Band bottom of a rectangular array of quantum dots with plane group pg

A particle in the infinite continuum has H = −∇²/(4π²) + V. The cell is spanned by perpendicular vectors of lengths 1 and 1.5. With centres in fractional coordinates, V = −0.6 in squares of side 0.3 (parallel to the axes) centred at (1/4, 0.65) and (3/4, 0.15); V = −0.6 in squares of side 0.24 (parallel to the axes) centred at (0.3, 0) and (0.7, 1/2); and V = 0 elsewhere. Bound its least energy E₀.

Bounds are rounded outwards (lower ones down, upper ones up), and each term in a sum's upper bound is rounded up. Percentage widths come from the printed numbers.

The squares fill f = 2×0.3²/1.5 ≈ 0.1200 and 2×0.24²/1.5 ≈ 0.07680 of the cell. So ⟨V⟩ ≈ −0.11808, its variance is σ² ≈ 0.05691, and −0.6 ≤ E₀ ≤ −0.1180. Wave vectors are listed in the reciprocal basis, so exp(2πi G·r) is periodic for integers G = (h, j), and |G|² = h² + (4/9)j². The ground state is periodic, and every wave but the constant has kinetic energy t = |G|² ≥ 4/9. Temple's bound fails, since 4/9 − 0.6 doesn't exceed ⟨V⟩. Capping all those t at 4/9 lowers H to 4/9 + V minus 4/9 times the projector on the constant. So E is a lower bound if 4/9 + V − E is positive, with harmonic mean at least 4/9. At E = −0.3198 that mean is 1/(0.12/(4/9 − 0.2802) + 0.0768/(4/9 − 0.2802) + 0.8032/(4/9 + 0.3198)) ≈ 0.44461.

The Fourier coefficients are V(G) = Σ V f F S, where F is the product of sin x/x at x = π × side × each Cartesian component of G, and S is the mean of exp(−2πi G·r) over the centres. Let w sum |V(G)|² over a set of equivalent G, so that by Parseval the w total σ². Among the first shells, it vanishes for (0, 1) and (0, 3). Off the constant, H ≥ t − 0.6, so by the Schur complement any E below −7/45 with Σ w/(t − 0.6 − E) ≤ ⟨V⟩ − E is a lower bound. Try E = −0.1556, with F and w calculated from unrounded values:

G | count | t | F | S | w | w/(t − 0.4444) ≤
(1, 0) | 2 | 1 | 0.858, 0.908 | 0, −0.309 | 0.000334 | 0.00061
(1, 1) | 4 | 13/9 | 0.803, 0.870 | 0.809 + 0.588i, −0.951i | 0.008821 | 0.00883
(0, 2) | 2 | 16/9 | 0.757, 0.840 | −0.309 − 0.951i, 1 | 0.006327 | 0.00475
(1, 2) | 4 | 25/9 | 0.650, 0.763 | 0, −0.309 | 0.000472 | 0.00021
(2, 0) | 2 | 4 | 0.505, 0.662 | −1, −0.809 | 0.007442 | 0.00210
(2, 1) | 4 | 40/9 | 0.472, 0.634 | 0, 0.588i | 0.00118 | 0.00030

The remaining 0.03233, or 57% of σ², has t ≥ 5 and adds at most 0.00710. The total, 0.02390, is under ⟨V⟩ − E ≥ 0.03751, so E₀ ≥ −0.1556, which beats −0.3198.

Now keep all waves below t = Λ, and write [g] for a function's matrix in them. Schur's bound subtracts ([V²] − [V]²)/(Λ − 0.6 − E) from [V]. Capping the kinetic energy at Λ replaces [V] by [1/(Λ + V − E)]⁻¹ − Λ + E, since a positive g is at least [1/g]⁻¹. Either way, E is a lower bound if t plus that matrix has no eigenvalue below E.

waves | Λ | Ritz (upper) | Schur | capped | width/(⟨V⟩ − E₀) | time
1 | 4/9 | −0.11 | −0.38 | −0.32 | 1195% | 6 ms
9 | 16/9 | −0.124 | −0.164 | −0.160 | 205% | 6 ms
27 | 52/9 | −0.1341 | −0.1387 | −0.1384 | 24% | 8 ms
65 | 136/9 | −0.1353 | −0.1364 | −0.1364 | 6.3% | 23 ms
199 | 388/9 | −0.13559 | −0.13581 | −0.13581 | 1.3% | 0.2 s
599 | 128 | −0.135648 | −0.135691 | −0.135691 | 0.24% | 3.0 s

So −0.135691 ≤ E₀ ≤ −0.135648. The table's percentages take ⟨V⟩ − E₀ as 0.017568. From 65 waves on, the width falls about as Λ^−1.5. The Ritz state has kinetic energy 0.019, and 17% and 9.2% of its weight in the two sets of squares, which fill 12% and 7.7%.

Second-order perturbation theory has Σw/t ≈ 0.00033 + 0.00611 + 0.00356 + 0.00017 + 0.00186 + 0.00027, plus at most 0.00647. Its energy, in [−0.1369, −0.1303], isn't placed on either side of E₀ by these bounds.

At other strengths:

V scaled by | ⟨V⟩ | capped, one wave | E₀ from 199 waves
−1 | 0.1181 | 0.0529 | [0.10339, 0.10356]
0.25 | −0.0295 | −0.0394 | [−0.03056, −0.03054]
1 | −0.1181 | −0.3198 | [−0.13581, −0.13559]
4 | −0.4723 | −2.0576 | [−0.8265, −0.8220]